Consistent marginals for a spin-½ chain with XIZ, YYX, YY and ZX terms

Each site n ∈ ℤ has a spin ½, with Pauli matrices Xₙ, Yₙ, Zₙ, and

H = Σₙ [XₙZₙ₊₂ − YₙYₙ₊₁Xₙ₊₂ + 0.75 YₙYₙ₊₁ − 0.5 ZₙXₙ₊₁].

Bound the ground-state energy per site, e, by requiring a cluster's density matrix to look translation invariant.

Gaps and percentages come from the printed, rounded numbers, unless stated otherwise.

On sites 1, 2, 3, sharing each term equally among its copies gives

K = X₁Z₃ − Y₁Y₂X₃ + (3/8) (Y₁Y₂ + Y₂Y₃) − (1/4) (Z₁X₂ + Z₂X₃),

whose translates add up to H. The lowest of the 8 levels of K is −2.2392. So e ≥ −2.240 (bounds are verified and rounded outwards). Averaged over translations, the true state has the same reduced density matrix (marginal) on sites 1, 2 and on 2, 3, and minimizing ⟨K⟩ under that condition raises the bound to −2.034. To see what matters, each row below requires one more operator to have the same mean on all its copies in the cluster. Each was picked for its gain and simplicity, from up to 13 tried at that step.

operator | copies' means in the previous optimal density matrix | e ≥ | part of the full gain so far | lost if only this row is dropped (from unrounded values)
Xₙ | 0.08, 0.05, −0.49 | −2.164 | 37% | 74%
Zₙ | −0.30, 0.13, 0.24 | −2.040 | 97% | 63%
ZₙXₙ₊₁ | 0.25, 0.07 | −2.034 | 100% | 3%

The multipliers of these conditions add terms that cancel between translates. Rounded, they give the certificate

K′ = X₁Z₃ − Y₁Y₂X₃ + 0.375 Y₁Y₂ + 0.375 Y₂Y₃ − 0.2 Z₁X₂ − 0.3 Z₂X₃ + 0.3 X₁ + 0.1 X₂ − 0.4 X₃ − 0.4 Z₁ + 0.1 Z₂ + 0.3 Z₃.

The lowest of the 8 levels of K′ is −2.0404. So e ≥ −2.041. The last row's −2.034 uses the multipliers before rounding, in a separate certificate.

On sites 1…4, equal shares give −1.675, and equal marginals on 1, 2, 3 and on 2, 3, 4 give −1.477.

operator | copies' means in the previous optimal density matrix | e ≥ | part of the full gain so far | lost if only this row is dropped (from unrounded values)
Xₙ | 0.30, 0.21, −0.31, −0.76 | −1.611 | 32% | 60%
Zₙ | −0.57, −0.14, 0.37, 0.59 | −1.565 | 56% | 33%
ZₙZₙ₊₁Zₙ₊₂ | 0.04, −0.48 | −1.531 | 73% | 6%
ZₙXₙ₊₁Zₙ₊₂ | 0.56, 0.09 | −1.519 | 79% | 10%
XₙXₙ₊₁ | 0.33, −0.02, −0.02 | −1.512 | 82% | 3%
XₙZₙ₊₁ | −0.06, −0.10, 0.03 | −1.507 | 85% | 2%

Rounded, the multipliers of these conditions give

K″ = 0.5 X₁Z₃ + 0.5 X₂Z₄ − 0.5 Y₁Y₂X₃ − 0.5 Y₂Y₃X₄ + 0.25 Y₁Y₂ + 0.25 Y₂Y₃ + 0.25 Y₃Y₄ − 0.17 Z₁X₂ − 0.16 Z₂X₃ − 0.17 Z₃X₄ + 0.1 X₁ + 0.15 X₂ − 0.17 X₃ − 0.08 X₄ − 0.06 Z₁ − 0.14 Z₂ + 0.11 Z₃ + 0.09 Z₄ + 0.06 Z₁Z₂Z₃ − 0.06 Z₂Z₃Z₄ + 0.08 Z₁X₂Z₃ − 0.08 Z₂X₃Z₄ − 0.05 X₁X₂ + 0.09 X₂X₃ − 0.04 X₃X₄ + 0.01 X₁Z₂ − 0.07 X₂Z₃ + 0.06 X₃Z₄.

The lowest of the 16 levels of K″ is −1.5161. So e ≥ −1.517. The last row's −1.507 uses the multipliers before rounding, and the full −1.477 uses all the conditions, in separate certificates.

Matrix-product states of bond dimension χ give e ≤ −1.067 (χ = 2), −1.128 (χ = 4), −1.154 (χ = 8), −1.162 (χ = 16) and −1.164 (χ = 32). The best product state found has −0.975, so the correlation energy is about 0.189. The table's three lower bounds impose no condition, equal means for the terms of H, and equal marginals. The gap from the third to −1.164 is given relative to the correlation energy.

cluster | states | no condition | terms of H | marginals | gap | time
1, 2, 3 | 8 | −2.240 | −2.216 | −2.034 | 460% | 0.02 s
1…4 | 16 | −1.675 | −1.630 | −1.477 | 166% | 0.02 s
1…5 | 32 | −1.526 | −1.475 | −1.263 | 52% | 0.04 s
1…6 | 64 | −1.484 | −1.410 | −1.225 | 32% | 0.2 s
1…7 | 128 | −1.409 | −1.356 | −1.196 | 17% | 3 s

Hence −1.196 ≤ e ≤ −1.164. The lower bound comes from the marginals on sites 1…7, by a separate certificate that is not printed. On sites 1…7, operators outside H close 83% of the gap left at −1.356.

uncertified mean | optimum on 3 spins | on 7 | trial state
XₙZₙ₊₂ | −0.981 | −0.446 | −0.344
YₙYₙ₊₁Xₙ₊₂ | 0.991 | 0.365 | 0.334
YₙYₙ₊₁ | 0.008 | −0.378 | −0.545
ZₙXₙ₊₁ | 0.135 | 0.202 | 0.154
Xₙ | 0.009 | −0.117 | −0.200
Zₙ | 0.009 | 0.023 | 0.019

The optimum has entropy 1.00 bits on sites 1, 2, 3 but 1.99 on 1, 2, a drop that no translation-invariant state can have. On 1…7 the drop is 0.22 bits.

With coefficient g on O = ZₙXₙ₊₁, equal marginals within sites 1…6 and freshly optimized trial states with χ ≤ 16 give:

g | e ≥ | e ≤ | product state | gap | ⟨O⟩ at the optimum | in the trial state
−0.25 | −1.188 | −1.139 | −0.986 | 32% | 0.076 | 0.031
−0.5 | −1.225 | −1.162 | −0.975 | 34% | 0.217 | 0.153
−0.75 | −1.298 | −1.249 | −0.969 | 18% | 0.373 | 0.458
−1 | −1.407 | −1.368 | −1.020 | 11% | 0.482 | 0.496
−1.5 | −1.673 | −1.629 | −1.250 | 12% | 0.564 | 0.539